Magnetization steps of spins 1 on a centred octahedron

All 7 sites have spin s = 1. H = Σ J Sᵢ·Sⱼ over 18 bonds:
J = 1 on the path 1–2–…–7, 1–3, 1–4, 1–5, 1–7, 2–5, 2–6, 2–7, 3–6, 3–7, 4–6, 4–7, 5–7
Bound the lowest energy E(S) of each total spin. With M the total Sᶻ, which M are provably the ground state's in H − hM?

Bounds on E(S) are rounded outwards (lower ones down, upper ones up). Gaps, steps and percentages come from the printed numbers.

The polarized state has E(7) = 18×1 = 18. A magnon Σ uᵢS⁻ᵢ lowers this by ε if εuᵢ = Σⱼ J sⱼ(uᵢ − uⱼ). Here Σⱼ J sⱼ is 5 on {1…6} and 6 on {7}, which leads to ε(ε − 5)³(ε − 7)³ = 0. The largest ε is 7 (3-fold). With each spin split into 2s spins 1/2, magnons are bosons whose hard cores and SᶻSᶻ repulsion (J > 0) only raise the energy, so E(7 − k) ≥ 18 − 7k, and ε is the saturation field. A mode with this ε has u = 1 on {1,6} and −2 on {7}, and 0 elsewhere.

For S = 1, split H − 2M into solvable pieces and their symmetry images, whose minima add up to a lower bound. S(A) sums the spins on the sites A. M′ is a piece's own M:
  0.125 S(1,2,3)² − 0.25M′ is least at spin 0: 0.125×0 − 0.25×0 = 0 [8 images]
  0.125 S(1,2,3,7)² − 0.25M′ is least at spin 0: 0.125×0 − 0.25×0 = 0 [8 images]
Bonds in several pieces get their full J: 4×0.25 = 1 on 1–2, 1–7 (and bonds equivalent by symmetry). The pieces' fields total 8×0.25 = 2 on every site. Subtract the squares' s(s+1) terms, 14. The sum is −14, so at M = S, E(S) ≥ −14 + 2S.

A moment bound minimizes ⟨H⟩ requiring only ⟨O†O⟩ ≥ 0 for spin polynomials O of a given degree (at degree 3, scalars and vectors on connected sites), and that S² acts as S(S+1) in the moments used. From degree 2 it also uses two facts about a sector's lowest state: ⟨[H, Sᵢ·Sⱼ×Sₖ]⟩ = 0, and ⟨[O, [H, O]]⟩ ≥ 0 for O = Σ c Sᵢ·Sⱼ. At S = 1 the sizes are 3 (<0.1 s), 20 (<0.1 s) and 80 (0.7 s) moments. Certified bounds on E(S), with the pieces retuned for each S:
S | multiplets | magnons ≥ | pieces ≥ | degree 1 ≥ | degree 2 ≥ | degree 3 ≥ | trial ≤
6 | 6 | 11.000 | 10.142 | 7.999 | 10.999 | 10.999 | 11.000
5 | 21 | 4.000 | 4.000 | 1.999 | 4.999 | 4.999 | 5.001
4 | 49 | −3.000 | −2.000 | −3.001 | −0.001 | −0.001 | 0.001
3 | 84 | −10.000 | −6.000 | −7.001 | −4.001 | −4.001 | −3.999
2 | 105 | −17.000 | −10.000 | −10.001 | −7.001 | −7.001 | −6.999
1 | 91 | −24.000 | −12.000 | −12.001 | −9.001 | −9.001 | −8.999
0 | 36 | −31.000 | −14.000 | −13.001 | −10.001 | −10.001 | −9.999

Relative to the spectrum's width, about 18 + 9.999 = 27.999, the worst gaps to the trial energies are 75% for magnons (at S = 0), 14% for pieces (at S = 0), 11% for degree 1 (at S = 0), mere rounding for degree 2 and mere rounding for degree 3.

M = S is lowest wherever its trial energy − hS is below the lower bound − hS′ of every other spin S′. That proves these steps below saturation:
  M = 0 between h = 0 and −9.001 + 9.999 = 0.998
  M = 1 between h = −8.999 + 10.001 = 1.002 and −7.001 + 8.999 = 1.998
  M = 2 between h = −6.999 + 9.001 = 2.002 and −4.001 + 6.999 = 2.998
  M = 3 between h = −3.999 + 7.001 = 3.002 and −0.001 + 3.999 = 3.998
  M = 4 between h = 0.001 + 4.001 = 4.002 and 4.999 − 0.001 = 4.998
  M = 5 between h = 5.001 + 0.001 = 5.002 and 11 − 5.001 = 5.999
  M = 6 between h = 11 − 4.999 = 6.001 and 18 − 11 = 7
The widest of these, at 6/7 of the full M, spans 14% of the saturation field.